BeB⁸⁺ at a bond length of 0.25: bounding the mean inverse distance from the nucleus of charge 4 from both sides by a moment bootstrap

An electron moves around two fixed nuclei on the z axis: A, of charge 5, at z = −0.125, and B, of charge 4, at z = 0.125. The boron nucleus is A, not B. The electron's distances are a from A and b from B. E is the ground-state energy. In atomic units, without the constant Coulomb energy between A and B,
  H = −∇²/2 + V, with V = −5/a − 4/b.
Take it as known from a trial state that E ≤ −28.4035. The trial state's other means are not bounds, however. The task is to bound the mean inverse distance from the nucleus of charge 4 in the exact state, without a basis set.

The configurations are |a − b| ≤ 0.25 ≤ a + b. Let c = (a² + b² − 0.0625)/(2ab), the cosine of the angle between the directions to A and B. The lowest state is unique and has no nodes, so it is a function of a and b. With Δ = ∇²,
  |∇a|² = 1, |∇b|² = 1, ∇a·∇b = c, Δa = 2/a, Δb = 2/b.
The quantity to bound is the mean of O = 1/b. In the trial state, which comes from a large variational calculation, this mean is about 4.85 (computed).

Let ψ be the lowest state, ⟨X⟩ the mean of X with weight |ψ|², and g = ∇ ln ψ. For any function f, ⟨f(H − E)⟩ = 0, which after integrating by parts reads
  ⟨f|g|²/2 + f(V − E) − Δf/4⟩ = 0.
For any vector field Y, integrating by parts gives
  ⟨Y·g + div Y/2⟩ = 0,
where div(h∇v) = ∇h·∇v + hΔv. Here Y and ∇f must stay bounded near the charges, have no jumps, and grow at most like a power, so that no boundary term is left. The bootstrap keeps a few of these identities, forgets that they come from a wave function, and allows any probability distribution of the configuration and of g that satisfies them. The bound is the most extreme mean of any allowed distribution. An identity that this distribution already satisfies can't improve it alone. One that it violates may not either, if other distributions tie with it. To prove a bound, add the identities with multipliers, so that f and Y become sums. Completing the square in g gives
  ⟨f(V − E) − Δf/4 + div Y/2 − |Y|²/(2f)⟩ ≤ 0, provided that f ≥ 0.
As f ≥ 0, this stays true with E raised to −28.4035. Call the function in these brackets U. Then if O + U ≥ C everywhere, ⟨O⟩ ≥ C, and if O − U ≤ C everywhere, ⟨O⟩ ≤ C. “Proved” means that this was verified rigorously for all configurations by Bernstein subdivision. Proved bounds are rounded outwards. Limits are for ε → 0⁺, and a vanishing probability can still add to a mean that is large there. The distributions are rounded, so they meet even the kept identities only to within about 3% of their terms.

Each round scans a list of 27 simple identities (26 for the upper bound) for single additions, taking each f with its matching Y. It also looks for groups, by adding all the identities up to some degree and, if they gain, dropping the least useful in turn. It sets aside additions that gain too little, are numerically doubtful, or would bring more than 6 new identities or 14 in all. Of the rest it keeps the one with the largest estimate of ln(old gap/new gap)/(n + 1), even if another has a better bound. Here n is the number of identities added, and the gap is to the trial state's mean of O. Any other additions shown are picked afterwards, and only if their bounds are worse and don't nearly tie. The tests on the distributions also come afterwards, and play no part in the choice.

First the lower bound. Start with (1), (2) and (3):
  (1) f = 1: ⟨|g|²⟩/2 − 5⟨1/a⟩ − 4⟨1/b⟩ − E = 0.
  (2) Y = ∇a: ⟨∇a·g⟩ + ⟨1/a⟩ = 0.
  (3) Y = ∇b: ⟨∇b·g⟩ + ⟨1/b⟩ = 0.
With f = 0.25 and Y = 1.25∇a, ⟨O⟩ ≥ 3.97 is proved.
The allowed distribution with the smallest ⟨O⟩ is about this one (computed), which no wave function has:
  probability 0.708 at a = 0.2, b = 0.45 (on the axis, on the side of A), with g = −5∇a
  probability 0.22 at a = 0.3, b = 0.35 (on the side of A), with g = −5∇a
  probability 0.072 at a = 0.1, b = 0.15 (between A and B, on the side of A), with g = −5∇a
  probability 1.3ε at a = 0.25 + ε, b = ε (at B), with g = −5∇a

Round 1. Some of the candidate identities, tested on this distribution with E = −28.4035:
  (4) f = b: ⟨b|g|²⟩/2 − ⟨1/b⟩/2 − 4 − 5⟨b/a⟩ − E⟨b⟩ = 0.
    Here the left side is 5.1 − 2.0 − 4.0 − 9.8 + 11.5 ≈ 0.8.
  (5) Y = b∇a: ⟨b∇a·g⟩ + ⟨b/a⟩ + ⟨c⟩/2 = 0.
    Here the left side is −2.03 + 1.96 + 0.40 ≈ 0.33.
  (6) Y = a∇a: ⟨a∇a·g⟩ + 3/2 = 0.
    Here the left side is −1.07 + 1.50 ≈ 0.43.
  (7) f = a: ⟨a|g|²⟩/2 − ⟨1/a⟩/2 − 5 − 4⟨a/b⟩ − E⟨a⟩ = 0.
    Here the left side is 2.69 − 2.50 − 5.00 − 3.50 + 6.10 ≈ −2.21.
  (8) Y = a∇b: ⟨a∇b·g⟩ + ⟨a/b⟩ + ⟨c⟩/2 = 0.
    Here the left side is −0.908 + 0.876 + 0.397 ≈ 0.365.
  (9) f = ab: ⟨ab|g|²⟩/2 − ⟨a/b⟩/2 − ⟨b/a⟩/2 − 4⟨a⟩ − 5⟨b⟩ − ⟨c⟩/2 − E⟨ab⟩ = 0.
    Here the left side is 1.10 − 0.44 − 0.98 − 0.86 − 2.03 − 0.40 + 2.50 ≈ −1.11.
  (10) Y = ab∇a: ⟨ab∇a·g⟩ + 3⟨b⟩/2 + ⟨ac⟩/2 = 0.
    Here the left side is −0.440 + 0.610 + 0.091 ≈ 0.261.
  (11) Y = ab∇b: ⟨ab∇b·g⟩ + 3⟨a⟩/2 + ⟨bc⟩/2 = 0.
    Here the left side is −0.396 + 0.322 + 0.181 ≈ 0.107.
  (12) Y = b∇b: ⟨b∇b·g⟩ + 3/2 = 0.
    Here the left side is −1.81 + 1.50 ≈ −0.31.
  (13) f = a²: ⟨a²|g|²⟩/2 − 3/2 − 4⟨a²/b⟩ − 5⟨a⟩ − E⟨a²⟩ = 0.
    Here the left side is 0.61 − 1.50 − 0.82 − 1.07 + 1.39 ≈ −1.39.
  (14) Y = a²∇a: ⟨a²∇a·g⟩ + 2⟨a⟩ = 0.
    Here the left side is −0.244 + 0.430 ≈ 0.186.
  (15) Y = a²∇b: ⟨a²∇b·g⟩ + ⟨a²/b⟩ + ⟨ac⟩ = 0.
    Here the left side is −0.209 + 0.206 + 0.182 ≈ 0.179.
Adding identities to those kept so far would give (computed):
  (4), (5) and (6): ⟨O⟩ ≥ 4.51
  (6), (7) and (8): ⟨O⟩ ≥ 3.99
  (9), (10) and (11): no gain (meaning under about 1% of what is left to gain)
  (4), (5) and (12): ⟨O⟩ ≥ 4.20
  (13), (14) and (15): no gain
Keep (4), (5) and (6). Leaving one of them out would give, for example (computed):
  (4) and (5) alone: ⟨O⟩ ≥ 4.06
  (4) and (6) alone: no gain
With f = 0.362 + 0.72b and Y = (1.21 − 0.7a + 6b)∇a + 1.06∇b, ⟨O⟩ ≥ 4.5 is proved.
The allowed distribution with the smallest ⟨O⟩ is about this one (computed), which no wave function has:
  probability 0.761 at a = 0.248, b = 0.187 (on the side of B), with g = −4.35∇a − 2.13∇b
  probability 0.23 at a = 0.32, b = 0.57 (on the axis, on the side of A), with g = −5.7∇a − 1.4∇b
  probability 0.009 at a = 0.005, b = 0.245 (between A and B, on the side of A), with g = −4.97∇a − 1.97∇b

Round 2. Some of the candidate identities, tested on this distribution with E = −28.4035:
  (12) as above.
    Here the left side is −1.45 + 1.50 ≈ 0.05.
  (16) f = b²: ⟨b²|g|²⟩/2 − 3/2 − 5⟨b²/a⟩ − 4⟨b⟩ − E⟨b²⟩ = 0.
    Here the left side is 2.29 − 1.50 − 2.24 − 1.10 + 2.89 ≈ 0.34.
  (17) Y = b²∇b: ⟨b²∇b·g⟩ + 2⟨b⟩ = 0.
    Here the left side is −0.628 + 0.551 ≈ −0.077.
  (18) f = b³: ⟨b³|g|²⟩/2 − 3⟨b⟩ − 5⟨b³/a⟩ − 4⟨b²⟩ − E⟨b³⟩ = 0.
    Here the left side is 1.15 − 0.83 − 0.90 − 0.41 + 1.35 ≈ 0.36.
  (19) Y = b³∇b: ⟨b³∇b·g⟩ + 5⟨b²⟩/2 = 0.
    Here the left side is −0.321 + 0.255 ≈ −0.066.
  (20) Y = b²∇a: ⟨b²∇a·g⟩ + ⟨b²/a⟩ + ⟨bc⟩ = 0.
    Here the left side is −0.669 + 0.449 + 0.181 ≈ −0.039.
  (8) as above.
    Here the left side is −1.23 + 1.14 + 0.25 ≈ 0.16.
  (7) as above.
    Here the left side is 4.71 − 2.79 − 5.00 − 4.55 + 7.45 ≈ −0.18.
Adding identities to those kept so far would give (computed):
  (12), (16), (17), (18) and (19): ⟨O⟩ ≥ 4.68
  (16), (17) and (20): ⟨O⟩ ≥ 4.56
  (12): ⟨O⟩ ≥ 4.51
  (8): ⟨O⟩ ≥ 4.57
  (7) and (8): ⟨O⟩ ≥ 4.57
Keep (12), (16), (17), (18) and (19). Leaving one of them out would give, for example (computed):
  (12), (16), (17) and (18) alone: ⟨O⟩ ≥ 4.63
  (12), (16), (18) and (19) alone: ⟨O⟩ ≥ 4.55
With f = 0.0714 + 2.267b − 3.17b² + 2.5b³ and Y = (0.571 − 0.5a + 7.3b)∇a + (0.5 + 5.2b − 15b² + 14b³)∇b, ⟨O⟩ ≥ 4.677 is proved.
The allowed distribution with the smallest ⟨O⟩ is about this one (computed), which no wave function has:
  probability 0.455 at a = 0.234, b = 0.294 (on the side of A), with g = −4.93∇a − 2.06∇b
  probability 0.27 at a = 0.254, b = 0.157 (on the side of B), with g = −4.43∇a − 2.79∇b
  probability 0.11 at a = 0.364, b = 0.435 (on the side of A), with g = −5.37∇a − 1.62∇b
  probability 0.08 at a = 0.35, b = 0.6 (on the axis, on the side of A), with g = −5.75∇a − 1.5∇b
  probability 0.067 at a = 0.18, b = 0.07 (between A and B, on the side of B), with g = −4.61∇a − 3.69∇b
  probability 0.018 at a = 0.01, b = 0.26 (on the axis, on the side of A), with g = −5.02∇a − 2.21∇b

Round 3. Some of the candidate identities, tested on this distribution with E = −28.4035:
  (8) as above.
    Here the left side is −1.25 + 1.11 + 0.24 ≈ 0.10.
  (20) as above.
    Here the left side is −0.633 + 0.457 + 0.178 ≈ 0.002.
  (10) as above.
    Here the left side is −0.488 + 0.422 + 0.066 ≈ 0.000.
  (9) as above.
    Here the left side is 1.66 − 0.56 − 0.75 − 1.02 − 1.41 − 0.24 + 2.19 ≈ −0.13.
  (11) as above.
    Here the left side is −0.425 + 0.383 + 0.089 ≈ 0.047.
Adding identities to those kept so far would give (computed):
  (8): ⟨O⟩ ≥ 4.720
  (20): ⟨O⟩ ≥ 4.701
  (10): no gain
  (9), (10) and (11): ⟨O⟩ ≥ 4.758
Keep (9), (10) and (11). Leaving one of them out would give, for example (computed):
  (9) and (11) alone: ⟨O⟩ ≥ 4.721
With f = 0.5239 + 2.068b − 1.26ab − 1.42b² + 1.34b³ and Y = (1.738 − a + 11.9b − 9ab)∇a + (2.03 + 2.8b + 0.3ab − 10b² + 10b³)∇b, ⟨O⟩ ≥ 4.753 is proved.

Now the upper bound. Start with (1), (2) and (3).
With f = 0.25 and Y = 1.25∇a + 2∇b, ⟨O⟩ ≤ 14.1 is proved.

Round 1. Adding identities to those kept so far would give (computed):
  (13), (14) and (15): ⟨O⟩ ≤ 8.9
  (6), (7), (8) and (12): ⟨O⟩ ≤ 6.0
  (4), (5) and (12): ⟨O⟩ ≤ 7.9
  (9), (10) and (11): no gain
Keep (6), (7), (8) and (12). Leaving one of them out would give, for example (computed):
  (7), (8) and (12) alone: ⟨O⟩ ≤ 6.7
  (6), (7) and (12) alone: no gain
With f = 0.571 + 0.26a and Y = (3.36 − 5a)∇a + (1.3 + 9a − 2.1b)∇b, ⟨O⟩ ≤ 6.09 is proved.
The allowed distribution with the largest ⟨O⟩ is about this one (computed), which no wave function has:
  probability 0.514 at a = 0.12, b = 0.27 (on the side of A), with g = −4.58∇a − 3.01∇b
  probability 0.47 at a = 0.308, b = 0.167 (on the side of B), with g = −2.8∇a − 5.72∇b
  probability 0.016 at a = 0.2375, b = 0.0125 (between A and B, on the side of B), with g = −3.43∇a − 5.39∇b
  probability 0.033ε at a = 1/ε + 0.25, b = 1/ε (far away, on the axis, on the side of B), with g = 19.2∇a − 26.5∇b

Round 2. Some of the candidate identities, tested on this distribution with E = −28.4035:
  (16) as above.
    Here the left side tends to +∞.
  (17) as above.
    Here the left side tends to −∞.
  (9) as above.
    Here the left side tends to +∞.
  (10) as above.
    Here the left side tends to −∞.
  (11) as above.
    Here the left side tends to −∞.
  (4) as above.
    Here the left side is 6.02 − 3.00 − 4.00 − 7.06 + 7.11 ≈ −0.93.
  (5) as above.
    Here the left side is −1.52 + 1.41 + 0.23 ≈ 0.12.
Adding identities to those kept so far would give (computed):
  (9), (10) and (11): ⟨O⟩ ≤ 5.96
  (4), (16) and (17): ⟨O⟩ ≤ 5.23
  (4) and (5): ⟨O⟩ ≤ 5.84
  (5): ⟨O⟩ ≤ 5.96
Keep (4), (16) and (17). Leaving one of them out would give, for example (computed):
  (16) and (17) alone: no gain
  (4) and (16) alone: ⟨O⟩ ≤ 5.58
With f = 0.89 − 0.287a − 2b + 2b² and Y = (2.476 − 4a)∇a + (2.82 + 2a − 9.5b + 10b²)∇b, ⟨O⟩ ≤ 5.25 is proved.
The allowed distribution with the largest ⟨O⟩ is about this one (computed), which no wave function has:
  probability 0.433 at a = 0.116, b = 0.239 (on the side of A), with g = −4.08∇a − 2.74∇b
  probability 0.28 at a = 0.44, b = 0.39 (on the side of B), with g = −2.49∇a − 5.27∇b
  probability 0.23 at a = 0.293, b = 0.089 (on the side of B), with g = −2.03∇a − 4.1∇b
  probability 0.057 at a = 0.23, b = 0.48 (on the axis, on the side of A), with g = −4.79∇a − 3.15∇b

Round 3. Some of the candidate identities, tested on this distribution with E = −28.4035:
  (15) as above.
    Here the left side is −0.545 + 0.392 + 0.162 ≈ 0.009.
  (9) as above.
    Here the left side is 1.79 − 0.66 − 0.66 − 1.02 − 1.30 − 0.24 + 2.05 ≈ −0.04.
  (11) as above.
    Here the left side is −0.474 + 0.381 + 0.072 ≈ −0.021.
  (5) as above.
    Here the left side is −1.52 + 1.33 + 0.24 ≈ 0.05.
  (10) as above.
    Here the left side is −0.459 + 0.391 + 0.081 ≈ 0.013.
  (13) as above.
    Here the left side is 1.99 − 1.50 − 1.57 − 1.27 + 2.35 ≈ 0.00.
  (14) as above.
    Here the left side is −0.509 + 0.508 ≈ −0.001.
Adding identities to those kept so far would give (computed):
  (15): no gain
  (5): ⟨O⟩ ≤ 5.22
  (13), (14) and (15): ⟨O⟩ ≤ 5.21
  (9), (10) and (11): ⟨O⟩ ≤ 5.09
Keep (9), (10) and (11). Leaving one of them out would give, for example (computed):
  (9) and (11) alone: ⟨O⟩ ≤ 5.11
  (9) and (10) alone: ⟨O⟩ ≤ 5.22
With f = 0.8675 + 0.357a − 1.7b − 0.8ab + 1.6b² and Y = (2.846 − 3a + 3ab)∇a + (2.6 + 5.3a − 7.7b − 10ab + 8b²)∇b, ⟨O⟩ ≤ 5.11 is proved.
One more round was tried, but did not end in a better proved bound.

Together, 4.753 ≤ ⟨O⟩ ≤ 5.11.